Ising dimerized zigzag chain, with J₁, J₂, J₃, J₄, J₅, J₆ and h

Each cell of an infinite dimerized zigzag chain has spins a and b, each ±1. A prime marks a spin of the previous cell, and a double prime one of the cell before that. The energy is the sum over cells of w = J₁ab + J₂ab′ + J₃(aa′ + bb′) + J₄ab″ + J₅(aa″ + bb″) + J₆(abb′ + aa′b′) − h(a + b). Bound the least energy per cell, E₀, over all sequences, for (J₁, J₂, J₃, J₄, J₅, J₆, h) = (3, 3, 1, −1, 2, −2, 4), (1, 1, −2, 2, 1, 2, 5) and (2, 2, 3, 1, 1, −2, 8).

Write a cell (a, b) as U = ++, X = +−, Y = −+ or D = −−. A sequence is a walk v → v′ on 16 states, the last two cells, and w(x) is the cost of appending x. For any function u, u(v′) − u(v) telescopes, so E₀ ≥ min [w + u(v′) − u(v)] over all steps. Any cycle's mean cost is an upper bound, and the best u reaches the minimum mean cycle.

For (3, 3, 1, −1, 2, −2, 4), no step is cheaper than appending X to YD, so E₀ ≥ −3 − 3 − 1 − 4 − 4 = −15. Howard's policy iteration chooses one step p from each state, at first the cheapest. It keeps the best cycle, reroutes the states that miss it, and solves u(v) = w − (cycle mean) + u(v′) along p. The next round takes the steps of least w + u(v′). The table gives each round's p, after rerouting, and its u.

v | w(U) | w(X) | w(Y) | w(D) | p₁ | u₁ | p₂ | u₂ | p₃ | u₃ | p₄ | u₄
UU | −1 | −1 | −1 | 3 | U | 0 | X | 7 | X | 10 | X | 10
UX | −1 | −5 | −5 | 11 | X | −28 | X | 3/2 | X | 3 | X | 3
UY | 1 | 1 | −3 | 1 | Y | −8 | D | 5/2 | D | 7 | D | 6
UD | −7 | −11 | 1 | 17 | X | −30 | X | −1 | X | 2 | X | 1
XU | −3 | 5 | −7 | 5 | Y | −14 | D | 21/2 | Y | 8 | Y | 7
XX | −3 | 1 | −11 | 13 | Y | −24 | Y | 0 | Y | 0 | Y | 0
XY | −1 | 7 | −9 | 3 | Y | −14 | D | 9/2 | Y | 3 | Y | 3
XD | −9 | −5 | −5 | 19 | U | −14 | X | 5 | X | 8 | X | 7
YU | −5 | −5 | 3 | 7 | U | −4 | X | 3 | X | 6 | X | 6
YX | −5 | −9 | −1 | 15 | X | −32 | X | −5/2 | X | −1 | X | −1
YY | −3 | −3 | 1 | 5 | U | −6 | X | 1 | X | 4 | X | 4
YD | −11 | −15 | 5 | 21 | X | −34 | X | −5 | X | −2 | X | −3
DU | −7 | 1 | −3 | 9 | U | −6 | X | 9 | Y | 12 | U | 11
DX | −7 | −3 | −7 | 17 | U | −20 | X | 7/2 | X | 5 | Y | 4
DY | −5 | 3 | −5 | 7 | U | −8 | X | 7 | Y | 7 | Y | 7
DD | −13 | −9 | −1 | 23 | U | −18 | X | 1 | X | 4 | X | 3

Gaps are relative to the full range of the energy per cell, from the minimum to the maximum mean cycle, 31.
Round 1: repeating (U) gives E₀ ≤ −1. A worst step, UU → UX, gives E₀ ≥ −1 − 28 = −29, a gap of 90%.
Round 2: repeating (YDXX) gives E₀ ≤ −13/2. The worst step, XU → UY, gives E₀ ≥ −7 + 5/2 − 21/2 = −15, a gap of 27%.
Round 3: repeating (YYXX) gives E₀ ≤ −8. A worst step, DU → UU, gives E₀ ≥ −7 + 10 − 12 = −9, a gap of 3.2%.
Round 4: repeating (YYXX) gives E₀ ≤ −8. Take u = u₄. Then no excess Δ = w + u(v′) − u(v) + 8 is negative:

v | u | Δ(U) | Δ(X) | Δ(Y) | Δ(D)
UU | 10 | 7 | 0 | 3 | 2
UX | 3 | 11 | 0 | 3 | 23
UY | 6 | 9 | 2 | 3 | 0
UD | 1 | 11 | 0 | 15 | 27
XU | 7 | 8 | 9 | 0 | 7
XX | 0 | 12 | 9 | 0 | 28
XY | 3 | 10 | 11 | 0 | 5
XD | 7 | 3 | 0 | 3 | 23
YU | 6 | 7 | 0 | 11 | 10
YX | −1 | 11 | 0 | 11 | 31
YY | 4 | 7 | 0 | 9 | 6
YD | −3 | 11 | 0 | 23 | 35
DU | 11 | 0 | 1 | 0 | 7
DX | 4 | 4 | 1 | 0 | 28
DY | 7 | 2 | 3 | 0 | 5
DD | 3 | 3 | 0 | 11 | 31

Δ vanishes along YY → YX → XX → XY → YY, which repeats (XXYY), so E₀ = J₄ − J₁ − 2J₅ = −8. No other cycle ties. A cheapest fault, …(XXYY) XXYDXYY (XXYY)…, pays 5 on XY → YD. Now vary J₄ alone. As E₀ is concave, certificates at the crossings and limits (not shown) prove the whole table.

a ground state | E₀ | range
(XXYY) | J₄ − 7 | J₄ ≤ 0
(UYDX) | −7 | 0 ≤ J₄ ≤ 7/3
(UUYDX) | (−28 − 3J₄)/5 | 7/3 ≤ J₄ ≤ 23/2
(UUDD) | −1 − J₄ | J₄ ≥ 23/2

For (1, 1, −2, 2, 1, 2, 5), no step is cheaper than appending U to DX, so E₀ ≥ 1 − 1 − 2 − 2 − 4 − 10 = −18.

v | w(U) | w(X) | w(Y) | w(D) | p₁ | u₁ | p₂ | u₂
UU | −4 | 2 | −8 | 10 | Y | 0 | Y | 0
UX | −10 | −4 | 6 | 8 | U | −6 | X | −6
UY | −4 | 2 | −8 | 10 | Y | 1 | Y | 0
UD | −2 | 4 | −2 | 0 | U | 0 | X | 0
XU | −10 | 0 | −6 | 16 | U | −3 | U | −2
XX | −16 | −6 | 8 | 14 | U | −12 | U | −10
XY | −10 | 0 | −6 | 16 | U | −2 | U | 0
XD | −8 | 2 | 0 | 6 | U | −6 | U | −4
YU | −6 | 0 | −6 | 12 | U | 1 | U | 2
YX | −12 | −6 | 8 | 10 | U | −8 | X | −8
YY | −6 | 0 | −6 | 12 | U | 2 | X | 0
YD | −4 | 2 | 0 | 2 | U | −2 | X | −2
DU | −12 | −2 | −4 | 18 | U | −5 | U | −4
DX | −18 | −8 | 10 | 16 | U | −14 | U | −12
DY | −12 | −2 | −4 | 18 | U | −4 | U | −2
DD | −10 | 0 | 2 | 8 | U | −8 | U | −6

Gaps are relative to the full range, 52/3.
Round 1: repeating (YYUU) gives E₀ ≤ −7. A worst step, UX → XX, gives E₀ ≥ −4 − 12 + 6 = −10, a gap of 17%.
Round 2: repeating (YYXXUU) gives E₀ ≤ −8. Take u = u₂. Then no excess Δ = w + u(v′) − u(v) + 8 is negative:

v | u | Δ(U) | Δ(X) | Δ(Y) | Δ(D)
UU | 0 | 4 | 4 | 0 | 18
UX | −6 | 2 | 0 | 20 | 18
UY | 0 | 6 | 2 | 0 | 16
UD | 0 | 2 | 0 | 4 | 2
XU | −2 | 0 | 4 | 4 | 26
XX | −10 | 0 | 2 | 26 | 28
XY | 0 | 0 | 0 | 2 | 22
XD | −4 | 0 | 2 | 10 | 12
YU | 2 | 0 | 0 | 0 | 18
YX | −8 | 2 | 0 | 24 | 22
YY | 0 | 4 | 0 | 2 | 18
YD | −2 | 2 | 0 | 8 | 6
DU | −4 | 0 | 4 | 8 | 30
DX | −12 | 0 | 2 | 30 | 32
DY | −2 | 0 | 0 | 6 | 26
DD | −6 | 0 | 2 | 14 | 16

Δ vanishes along XX → XU → UU → UY → YY → YX → XX, which repeats (UUYYXX), so E₀ = (2J₃ − J₁ − J₂ − J₄ − 2J₅ − 2J₆ − 2h)/3 = −8. No other cycle ties. A cheapest fault, …(UUYYXX) X (UUYYXX)…, pays 2 on XX → XX. Now vary J₃ alone.

a ground state | E₀ | range
(X) | 2J₃ − 2 | J₃ ≤ −7/2
(UUYYXX) | (2J₃ − 20)/3 | −7/2 ≤ J₃ ≤ −1/2
(UUYX) | −7 | −1/2 ≤ J₃ ≤ 1/2
(UYX) | (−20 − 2J₃)/3 | 1/2 ≤ J₃ ≤ 5
(XY) | −2J₃ | J₃ ≥ 5

For (2, 2, 3, 1, 1, −2, 8), no step is cheaper than appending U to DD, so E₀ ≥ 2 − 2 − 6 − 1 − 2 − 16 = −25.

v | w(U) | w(X) | w(Y) | w(D) | p₁ | u₁ | p₂ | u₂
UU | −7 | 1 | −1 | 7 | U | 0 | X | 28/3
UX | −9 | 3 | −11 | 17 | Y | −12 | Y | 0
UY | −9 | −1 | 1 | 9 | U | −4 | U | 20/3
UD | −19 | −7 | −1 | 27 | U | −18 | U | −6
XU | −11 | 1 | −1 | 11 | U | −4 | U | 20/3
XX | −13 | 3 | −11 | 21 | U | −10 | Y | 0
XY | −13 | −1 | 1 | 13 | U | −8 | U | 8/3
XD | −23 | −7 | −1 | 31 | U | −22 | U | −10
YU | −9 | −1 | 1 | 9 | U | −2 | X | 22/3
YX | −11 | 1 | −9 | 19 | U | −8 | Y | 2
YY | −11 | −3 | 3 | 11 | U | −6 | U | 14/3
YD | −21 | −9 | 1 | 29 | U | −20 | U | −8
DU | −13 | −1 | 1 | 13 | U | −6 | U | 14/3
DX | −15 | 1 | −9 | 23 | U | −12 | U | 0
DY | −15 | −3 | 3 | 15 | U | −10 | U | 2/3
DD | −25 | −9 | 1 | 33 | U | −24 | U | −12

Gaps are relative to the full range, 124/3.
Round 1: repeating (U) gives E₀ ≤ −7. A worst step, UU → UX, gives E₀ ≥ 1 − 12 = −11, a gap of 9.7%.
Round 2: repeating (YUX) gives E₀ ≤ −25/3. Take u = u₂. Then no excess Δ = w + u(v′) − u(v) + 25/3 is negative:

v | u | Δ(U) | Δ(X) | Δ(Y) | Δ(D)
UU | 28/3 | 4/3 | 0 | 14/3 | 0
UX | 0 | 6 | 34/3 | 0 | 46/3
UY | 20/3 | 0 | 8/3 | 22/3 | 8/3
UD | −6 | 0 | 22/3 | 14 | 88/3
XU | 20/3 | 0 | 8/3 | 22/3 | 20/3
XX | 0 | 2 | 34/3 | 0 | 58/3
XY | 8/3 | 0 | 20/3 | 34/3 | 32/3
XD | −10 | 0 | 34/3 | 18 | 112/3
YU | 22/3 | 4/3 | 0 | 26/3 | 4
YX | 2 | 2 | 22/3 | 0 | 46/3
YY | 14/3 | 0 | 8/3 | 34/3 | 20/3
YD | −8 | 0 | 22/3 | 18 | 100/3
DU | 14/3 | 0 | 8/3 | 34/3 | 32/3
DX | 0 | 0 | 28/3 | 2 | 64/3
DY | 2/3 | 0 | 20/3 | 46/3 | 44/3
DD | −12 | 0 | 34/3 | 22 | 124/3

Δ vanishes along UD → DU → UU → UD, which repeats (UUD), so E₀ = (3J₁ − J₂ − 2J₃ − J₄ − 2J₅ + 2J₆ − 2h)/3 = −25/3. The only other such cycle, (UXY), shares no state with it, so there is no residual entropy. Now vary J₆ alone.

a ground state | E₀ | range
(U) | 2J₆ − 3 | J₆ ≤ −3
(UUD) | (2J₆ − 21)/3 | −3 ≤ J₆ ≤ −3/5
(UUYX) | −8 − J₆ | −3/5 ≤ J₆ ≤ −1/3
(UYX) | (−25 − 6J₆)/3 | J₆ ≥ −1/3